A ladder of bounds on the lowest ¹Σ⁺, ³Σ⁺ and ³Π levels of CH₃⁷⁺ (line, R = 1 bohr)

Two electrons move in the continuum around fixed nuclei: H(1), C, H(2) and H(3) lie on a line in that order, with spacing R, where R = 1. In atomic units Ĥ = h₁ + h₂ + 1/r₁₂, with h = −∇²/2 − 1/r_H(1) − 6/r_C − 1/r_H(2) − 1/r_H(3). Energies omit the nuclear repulsion, 1/1 + 2·6/1 + 1/2 + 6/2 + 1/3 ≈ 16.833. The point group is C∞v, of whose rotations about the z axis only multiples of 45° are used to sort the states. In each of the sectors ¹Σ⁺ (totally symmetric), ³Σ⁺ and ³Π (transforming like x), the levels are E₀ ≤ E₁ ≤ …, with each multiplet counted once. Enclose E₀.

Bounds are rounded outwards (lower ones and ρ down, upper ones up). Percentage gaps come from the printed numbers.

The simplest bound unites the centres. With the hydrogen-like g_A = −∇²/2 − 9/r_A, h = (1/9)g_H(1) + (2/3)g_C + (1/9)g_H(2) + (1/9)g_H(3), so dropping the repulsion and filling each g's shells gives at least −81 for singlets (1s²) and −50.625 for triplets (1s 2s). The states of h below −3.3 are counted by the eigenvalues above 1 of its Birman–Schwinger kernel. Expanding that in 1540 Sturmians, with a bound on the rest, shows that eigenvalue number 15 is at most 0.938, so there are only 14: 6×σ + 3×π + δ. Gaussian orbitals |i⟩ approximate those, and 7×σ + 3×π + δ more, marked °, allow for correlation. Bounds on their residuals prove h ≥ Σ eᵢ|i⟩⟨i| − 3.3(1 − P), where P projects on all 29. These are the main ones used below, with their radius about the centre of charge, their mean inverse distance from each kind of centre (which shows where they sit) and their e:

orbital | √⟨r²⟩ | ⟨1/r_H(1)⟩ | ⟨1/r_C⟩ | ⟨1/r_H(2)⟩ | ⟨1/r_H(3)⟩ | e
1σ | 0.364 | 1.00 | 6.00 | 1.00 | 0.50 | −20.505
2σ | 0.849 | 0.90 | 1.48 | 1.58 | 0.67 | −7.484
3σ | 1.09 | 1.37 | 1.56 | 0.80 | 0.46 | −6.928
1π | 0.876 | 0.86 | 1.58 | 0.88 | 0.49 | −6.700
4σ | 1.5 | 0.62 | 0.90 | 1.18 | 1.14 | −4.672
5σ | 1.7 | 0.95 | 0.84 | 0.80 | 0.63 | −4.021
2π | 1.5 | 0.68 | 0.81 | 0.85 | 0.59 | −3.970
3π | 1.9 | 0.63 | 0.80 | 0.55 | 0.40 | −3.476
4π° | 1.6 | 0.77 | 1.19 | 0.68 | 0.46 | −1.569

¹Σ⁺ has 13·14/2 (σ⊗σ) + 6·7/2 (π⊗π) + 2·3/2 (δ⊗δ) = 115 configurations. ³Σ⁺ has 13·12/2 (σ⊗σ) + 6·5/2 (π⊗π) + 2·1/2 (δ⊗δ) = 94 configurations. ³Π has 13·6 (σ⊗π) + 6·2 (π⊗δ) = 90 configurations. Without repulsion a configuration has its bare energy, the sum of its e. A state with an electron outside P is only known to lie above −20.505 − 3.3 = −23.805, a ceiling on every bound from these orbitals. Bazley's projection restores part of the repulsion: by Cauchy–Schwarz, 1/r₁₂ is at least the operator that is (Q r₁₂ Q)⁻¹ on a set Q of configurations and 0 elsewhere, so that replacement lowers every level.

Alone in Q, a configuration is lifted by 1/⟨r₁₂⟩, which is less than its true ⟨1/r₁₂⟩, while the others stay at their bare energies. The lowest few are:

sector | configuration | bare | ⟨r₁₂⟩ | bare + 1/⟨r₁₂⟩ | ⟨1/r₁₂⟩
¹Σ⁺ | (1σ)² | −20.505 − 20.505 = −41.010 | 0.3646 | −38.27 | 3.75
¹Σ⁺ | 1σ 2σ | −20.505 − 7.484 = −27.989 | 0.8629 | −26.83 | 1.52
¹Σ⁺ | 1σ 3σ | −20.505 − 6.928 = −27.433 | 0.9621 | −26.39 | 1.47
¹Σ⁺ | 1σ 4σ | −20.505 − 4.672 = −25.177 | 1.490 | −24.51 | 0.888
³Σ⁺ | 1σ 2σ | −20.505 − 7.484 = −27.989 | 0.9052 | −26.88 | 1.32
³Σ⁺ | 1σ 3σ | −20.505 − 6.928 = −27.433 | 0.9815 | −26.41 | 1.19
³Σ⁺ | 1σ 4σ | −20.505 − 4.672 = −25.177 | 1.497 | −24.51 | 0.823
³Σ⁺ | 1σ 5σ | −20.505 − 4.021 = −24.526 | 1.573 | −23.89 | 0.803
³Π | 1σ 1π | −20.505 − 6.700 = −27.205 | 0.8511 | −26.03 | 1.41
³Π | 1σ 2π | −20.505 − 3.970 = −24.475 | 1.456 | −23.79 | 0.803
³Π | 1σ 3π | −20.505 − 3.476 = −23.981 | 1.760 | −23.41 | 0.742
³Π | 1σ 4π° | −20.505 − 1.569 = −22.074 | 1.349 | −21.33 | 1.11

With Q made of all configurations of the lowest orbitals (19 s in all), each sector's first two levels are bounded as follows:

orbitals | size of Q in ¹Σ⁺ | E₀ ≥ | E₁ ≥ | size of Q in ³Σ⁺ | E₀ ≥ | E₁ ≥ | size of Q in ³Π | E₀ ≥ | E₁ ≥
1 | 1 | −38.268 | −27.989 | 0 | −27.989 | −27.433 | 0 | −27.205 | −24.475
2 | 3 | −38.257 | −27.433 | 1 | −27.433 | −26.885 | 0 | −27.205 | −24.475
3 | 6 | −38.181 | −26.827 | 3 | −26.880 | −26.404 | 0 | −27.205 | −24.475
5 | 7 | −38.176 | −26.826 | 3 | −26.880 | −26.404 | 3 | −26.023 | −24.475
7 | 16 | −38.163 | −26.767 | 10 | −26.835 | −26.401 | 5 | −26.021 | −24.475
14 | 28 | −38.141 | −26.762 | 18 | −26.831 | −26.364 | 21 | −25.973 | ceiling
20 | 66 | −38.047 | −26.700 | 51 | −26.785 | −26.317 | 44 | −25.925 | ceiling
29 | 115 | −37.672 | −26.625 | 94 | −26.744 | −26.279 | 90 | −25.868 | ceiling

For a normalized ψ of K symmetrized correlated Gaussians, λ = ⟨Ĥ⟩ is an upper bound and r = (Ĥ − λ)ψ is the residual. If λ < ρ ≤ E₁, then (Ĥ − E₀)(Ĥ − ρ) ≥ 0, which gives Temple's E₀ ≥ λ − ‖r‖²/(ρ − λ). Even with half its kinetic energy, h is certified to stay above −42. So with T the electrons' kinetic energy and any s > 0, Ĥ + c ≥ (T + s)/2 for c = 84 + s/2. Dividing the product by Ĥ + c discounts the residual's short wavelengths, and gives the weighted bound E₀ ≥ λ − μ(ρ + c)/(ρ − λ) for a certified μ ≥ 2⟨r|(T + s)⁻¹|r⟩. Both norms are rounded up far enough to cover the rounding of λ.

¹Σ⁺ has ρ = −26.625, s = 20 and c = 94:

K | λ | ‖r‖² | μ | Temple's bound | weighted bound | seconds
2 | −36.649 | 632 | 1.63 | −99.7 | −47.605 | 0.08
4 | −37.220 | 434 | 0.433 | −78.2 | −39.974 | 0.1
8 | −37.389 | 146 | 0.0451 | −51.0 | −37.672 | 0.3
16 | −37.4063 | 68.9 | 0.00511 | −43.80 | −37.4383 | 0.7
32 | −37.40839 | 26.5 | 0.000532 | −39.87 | −37.41172 | 1.6
64 | −37.408591 | 10.7 | 3.73×10⁻⁵ | −38.401 | −37.408825 | 4.7
128 | −37.4086042 | 6.55 | 3.45×10⁻⁶ | −38.017 | −37.4086258 | 14

In the last row ρ − λ = 10.7836042, so the weighted bound subtracts 3.45×10⁻⁶·67.375/10.7836042 ≤ 0.0000216.

³Σ⁺ has ρ = −26.279, s = 20 and c = 94:

K | λ | ‖r‖² | μ | Temple's bound | weighted bound | seconds
4 | −26.396 | 185 | 0.187 | −1607.6 | −134.634 | 0.1
8 | −26.587 | 204 | 0.183 | −689.0 | −66.824 | 0.3
16 | −26.696 | 105 | 0.0531 | −278.5 | −35.320 | 1
32 | −26.723 | 65.7 | 0.0127 | −174.7 | −28.661 | 2.2
64 | −26.729 | 23.5 | 0.00128 | −79.0 | −26.922 | 4.7
128 | −26.7296 | 9.34 | 0.000115 | −47.5 | −26.7469 | 14
256 | −26.72968 | 5.18 | 1.86×10⁻⁵ | −38.3 | −26.73248 | 52

In the last row ρ − λ = 0.45068, so the weighted bound subtracts 1.86×10⁻⁵·67.721/0.45068 ≤ 0.00280.

³Π has ρ = −23.805, s = 20 and c = 94 (its Gaussians also reach ³Φ, which Bazley's bound puts above −23.805):

K | λ | ‖r‖² | μ | Temple's bound | weighted bound | seconds
4 | −25.659 | 263 | 0.344 | −167.6 | −38.684 | 0.3
8 | −25.816 | 140 | 0.0553 | −95.5 | −27.747 | 0.7
16 | −25.844 | 62.8 | 0.0114 | −56.7 | −26.237 | 1.6
32 | −25.8500 | 21.8 | 0.00155 | −36.6 | −25.9033 | 3.7
64 | −25.8506 | 16.2 | 0.000350 | −33.78 | −25.8627 | 9.0
128 | −25.85080 | 7.33 | 7.41×10⁻⁵ | −29.44 | −25.85335 | 24
256 | −25.850827 | 5.17 | 1.71×10⁻⁵ | −28.38 | −25.851414 | 93

In the last row ρ − λ = 2.045827, so the weighted bound subtracts 1.71×10⁻⁵·70.195/2.045827 ≤ 0.000587.

Here are the lower bounds together. In brackets is each one's gap to the best upper bound, relative to the ionization energy (the ion's ground energy, from a separate trial function, less this level's upper bound: −20.501 + 37.408 = 16.907 for ¹Σ⁺, −20.501 + 26.729 = 6.228 for ³Σ⁺, −20.501 + 25.850 = 5.349 for ³Π).

method | ¹Σ⁺ | ³Σ⁺ | ³Π
united centres | −81 (258%) | −50.625 (384%) | −50.625 (463%)
bare | −41.010 (21%) | −27.989 (20%) | −27.205 (25%)
Bazley, one configuration | −38.268 (5.1%) | −27.433 (11%) | −26.030 (3.3%)
Bazley, 29 orbitals | −37.672 (1.6%) | −26.744 (0.23%) | −25.868 (0.32%)
Temple | −38.017 (3.6%) | −38.3 (186%) | −28.38 (47%)
weighted | −37.4086258 (0.00013%) | −26.73248 (0.045%) | −25.851414 (0.011%)
E₀ ∈ | [−37.4086258, −37.4086042] | [−26.73248, −26.72968] | [−25.851414, −25.850827]

³Σ⁺ − ¹Σ⁺ is in [10.6761242, 10.6789458], and the first row whose bound on ³Σ⁺ proves that order is "bare". ³Π − ¹Σ⁺ is in [11.5571902, 11.5577988], and the first row whose bound on ³Π proves that order is "bare". Adding at least 16.833 for the centres puts ¹Σ⁺ above −20.576, at least 11.771 above separated ground-state C⁴⁺ + H⁺ + H⁺ + H⁺ (at most −(6 − 5/16)² ≤ −32.347, by a screened 1s² trial function). Adding at least 16.833 for the centres puts ³Σ⁺ above −9.900, at least 8.600 above separated ground-state C⁵⁺ + H + H⁺ + H⁺ (−18 − 1/2 = −18.5). The lowest triplet is ³Σ⁺, as the same methods give ³Π ≥ −25.851414 and at least −23.805 in every other sector. The last trial functions have these means, which are not bounds (Σ runs over the electrons, and equivalent centres are averaged):

state | kinetic energy | r₁₂ | 1/r₁₂ | Σ1/r_H(1) | Σ1/r_C | Σ1/r_H(2) | Σ1/r_H(3)
¹Σ⁺ | 32.398 | 0.395 | 3.438 | 2.000 | 11.373 | 2.005 | 1.001
³Σ⁺ | 21.566 | 1.01 | 1.184 | 1.750 | 7.297 | 2.703 | 1.248
³Π | 21.787 | 0.939 | 1.284 | 1.825 | 7.375 | 1.860 | 0.989